14 + 5 unequal charges on the sphere S² with the Coulomb repulsion 1/r

19 classical particles lie on the unit sphere in ℝ³: 14 of kind A with charge q = 1 and 5 of kind B with charge q = 10. A pair at chord distance r has the energy qq′ times 1/r. Enclose the lowest total energy E₀.

Bounds are rounded outwards (lower ones down, upper ones up). Unless stated otherwise, gaps come from the printed bounds.

With t = x·y = 1 − r²/2, two unit charges have f(t) = 1/(2 − 2t)^(1/2). The zonal polynomials of S² are P₁ = t, P₂ = (3t² − 1)/2, P₃ = (5t³ − 3t)/2, P₄ = (35t⁴ − 30t² + 3)/8, … By the addition theorem, Σ_ij z_i z_j P_k(t_ij) ≥ 0 for any weights z.

First take z = q. Then any h = Σ c_k P_k ≤ f with c₁, c₂, … ≥ 0 gives E₀ ≥ [4096c₀ − 514h(1)]/2, as Σq = 64 and Σq² = 514. That is the Delsarte–Yudin problem for M = 2048/257 ≈ 7.969 equal particles. If their low multipoles vanished, a particle's partners would have Σ t^j = M⟨t^j⟩ − 1, with the uniform average ⟨t^j⟩, that is −1, 1.6563, −1, 0.5938, … The best h of degree m touches f at the nodes t of their Gauss or Radau rule, with weights w, and proves 257 Σ w f. The table uses the unrounded t and w.
m | t (w) | f(t) | lower bound
1 | −0.143 (6.97) | 0.6613 | 1184
2 | −1 (1.59), 0.110 (5.38) | 0.5000, 0.7495 | 1240.3
3 | −0.730 (2.69), 0.226 (4.27) | 0.5376, 0.8040 | 1255.4

A single h touches f at the same t for all pairs, whatever their charges. Instead give pairs of the kinds a and b their own h_ab = c_ab + Σ G_k[a, b] P_k ≤ f. If the matrices G_k are positive semidefinite, each multipole term T_k = ½ Σ_ij q_i q_j G_k[a_i, a_j] P_k(t_ij) is nonnegative, and E is a constant plus Σ_pairs qq′(f − h_ab) + Σ T_k. A certificate of degree 4, checked in interval arithmetic, is
h_AA = 0.84432 + 0.6586 P₁ + 0.4759 P₂ + 0.3473 P₃ + 0.1855 P₄
h_AB = 0.82794 + 0.5177 P₁ + 0.2722 P₂ + 0.1111 P₃ + 0.0227 P₄
h_BB = 0.7839 + 0.407 P₁ + 0.1557 P₂ + 0.0356 P₃ + 0.0028 P₄
The G_k pass an exact positivity test, with determinants 3.7×10⁻⁵, 4.8×10⁻⁶, 2.1×10⁻⁵, 4.1×10⁻⁶. The constant is qq′c_ab for each pair, less ½q² Σ_k G_k[a, a] for each particle:
E₀ ≥ 91 × 0.84432 + 700 × 0.82794 + 1000 × 0.7839 − 7 × 1.6673 − 250 × 0.6011 = 1278.34502.

Semidefinite programs give the best certificates. The middle columns are the dual optimum's nearest shell with at least 0.05 partners, as t (partners), and are uncertified.
degree | A around A | A around B | B around B | lower bound | seconds
1 | 0.092 (13) | −0.055 (14) | −0.226 (4) | 1188.0 | 0.04
2 | 0.449 (11.7) | 0.241 (9.91) | −0.038 (3.34) | 1248.7 | 0.07
4 | 0.769 (6.41) | 0.417 (7.1) | 0.001 (3.12) | 1278.43 | 0.1
5 | 0.804 (4.68) | 0.45 (7.23) | −0.013 (3.05) | 1281.37 | 0.1
7 | 0.846 (2.16) | 0.522 (7.04) | −0.025 (2.37) | 1285.60 | 0.2
12 | 0.844 (1.98) | 0.541 (6.5) | 0.001 (1.98) | 1286.366 | 0.4
20 | 0.845 (1.97) | 0.541 (6.49) | −0.002 (2.01) | 1286.368 | 0.98

The best of 800 numerical descents (point group C1) has its nearest pairs in these ranges (up to four in a row).
pairs | t (partners) | energy of all such pairs
A around A | 0.89 to 0.8 (2.14), 0.73 to 0.69 (0.29), 0.62 to 0.61 (0.29), 0.54 to 0.39 (1.14) | 80.075
A around B | 0.58 to 0.43 (5.8), 0.33 to 0.29 (0.4), 0.19 to −0.005 (2.4), −0.11 (0.2) | 556.866
B around B | 0.07 to 0.02 (2), −0.31 to −0.33 (0.8), −0.39 (0.4), −0.74 (0.4) | 650.182
So 1286.368 ≤ E₀ ≤ 1287.123. Relative to the correlation energy (the 503.9 saved over random positions), the gap is 6.3% with a single h of degree 3, and with matrices 20% at degree 1, 7.6% at 2, 1.7% at 4, 1.1% at 5, 0.30% at 7, 0.15% at 12 and 0.15% at 20.

From unrounded values, the last gap comes from f − h on AB pairs (23%), T₂ (18%), f − h on AA pairs (12%), f − h on BB pairs (11%) and other terms, each no larger (36% in all). In the degree-20 certificate, the top eigenvectors of G₁, G₂, …, times the charges, weight a B 7.29, 5, 2.7, 0.71, −0.75, −1.51, −1.45, −0.53 times as much as an A, against the charge ratio 10.